The magnetization curve of the spin-1 Heisenberg asymmetric sawtooth chain

Each cell n ∈ ℤ has spins aₙ and bₙ of length 1 (ħ = 1), and

H = H₀ − h Sᶻ_total, with H₀ = Σₙ [aₙ·bₙ + 2 bₙ·aₙ₊₁ + 0.25 aₙ·aₙ₊₁].

Bound M, the ground state's Sᶻ per cell, for h ≥ 0.

Bounds on energies, M and h are rounded outwards (lower ones down, upper ones up). Widths come from the printed bounds.

Let e(h) be the ground-state energy per cell. At h = 4.5, the translates of

K = a₂·b₂ + 0.75 b₁·a₂ + 1.25 b₂·a₃ + 0.25 a₂·a₃ − 2.5 aᶻ₂ − 2 aᶻ₃ − 1.25 bᶻ₁ − 3.25 bᶻ₂

add up to H. The lowest sectors of K begin at −6.023 for total Sᶻ = 1 (16 states), −6.622 for 2 (10), −6.590 for 3 (4) and −5.75 for 4 (1). So e(4.5) ≥ −6.622.

Below, L ≤ e comes in the same way from clusters of up to seven spins, with optimized weights. These are separate certificates, which are not printed, and L(4.5) = −6.548 improves on the bound from K. A matrix-product state with ⟨H₀⟩ ≤ ε and magnetization m (both rounded safely) gives e ≤ U = ε − hm, rounded up. Reversing all spins shows that M ≥ 0 for h > 0. A ground state at h is a trial state at h′, so (h′ − h)M ≤ U(h) − L(h′), and the best h′ on each side gives the last column. A cluster certificate proves M = 2 for h > 6.001.

h | ε | m | U | L | proved M
0 | −4.2303 | 0 | −4.2303 | −4.262 | within ±0.094
0.5 | −4.2303 | 0 | −4.2303 | −4.277 | 0 to 0.20
1 | −4.1364 | 0.1311 | −4.2675 | −4.326 | 0.005 to 0.30
1.5 | −3.9995 | 0.2399 | −4.3593 | −4.421 | 0.08 to 0.42
2 | −3.761 | 0.3755 | −4.512 | −4.567 | 0.18 to 0.57
2.5 | −3.3967 | 0.537 | −4.7392 | −4.797 | 0.34 to 0.73
3 | −2.8893 | 0.7211 | −5.0526 | −5.1 | 0.51 to 0.92
3.5 | −1.9691 | 1 | −5.4691 | −5.51 | 0.73 to 1.06
4 | −1.9691 | 1 | −5.9691 | −5.997 | 0.91 to 1.16
4.5 | −1.0954 | 1.2029 | −6.5084 | −6.548 | 1.02 to 1.38
5 | −0.2095 | 1.3897 | −7.158 | −7.195 | 1.22 to 1.52
5.5 | 0.7358 | 1.5696 | −7.897 | −7.918 | 1.40 to 1.71
6 | 3.25001 | 2 | −8.74999 | −8.75001 | 1.66 to 2
6.5 | 3.25 | 2 | −9.75 | −9.75 | 2

The trial states stay at m ≈ 0 from h = 0 to 0.5, but with U − L up to 0.0467 there, M is held only loosely. The trial state at h = 0 has, averaged over n, ⟨aₙ·bₙ⟩ = −0.665, ⟨bₙ·aₙ₊₁⟩ = −1.850 and ⟨aₙ·aₙ₊₁⟩ = 0.541.

The trial states stay at m ≈ 1 (1/2 of saturation) from h = 3.5 to 4, but with U − L up to 0.0409 there, M is held only loosely. The trial state at h = 3.5 has, averaged over n, ⟨aᶻₙ⟩ = 0.490, ⟨bᶻₙ⟩ = 0.510, ⟨aₙ·bₙ⟩ = −0.394, ⟨bₙ·aₙ₊₁⟩ = −0.874 and ⟨aₙ·aₙ₊₁⟩ = 0.693.

At h = 4, the rows 3.5 and 4.5 give (−5.51 + 5.9691)/0.5 ≤ M ≤ (−5.9691 + 6.548)/0.5. That interval depends on the cluster (a run of sites in the order a₁, b₁, a₂, …) as follows.

best of up to three clusters of each length, by the sum of both L | L(3.5) | L(4.5) | M(4) | width, as a part of saturation | time
a₁b₁a₂ | −5.76 | −6.78 | 0.41 to 1.63 | 61% | 0.06 s
a₁…b₂ | −5.601 | −6.625 | 0.73 to 1.32 | 30% | 0.09 s
a₁…a₃ | −5.551 | −6.593 | 0.83 to 1.25 | 21% | 0.2 s
b₁…a₄ | −5.522 | −6.551 | 0.89 to 1.17 | 14% | 0.6 s
first table (up to 7 spins) | −5.51 | −6.548 | 0.91 to 1.16 | 13% | 2 s

The rounded table can't prove an exactly flat plateau, but it limits how wide one can be. A state of magnetization M has ⟨H₀⟩ ≥ L + hM for every row of the first table. To be a ground state it must lie at or below every trial energy, which is possible only between the fields listed here for chosen values of M.

M | ⟨H₀⟩ ≥ | lowest h | highest h
0 | −4.262 | 0 | (−4.1364 + 4.262)/0.1311 ≤ 0.96
1 | −1.997 | (−1.997 + 2.8893)/(1 − 0.7211) ≥ 3.19 | (−1.0954 + 1.997)/(1.2029 − 1) ≤ 4.45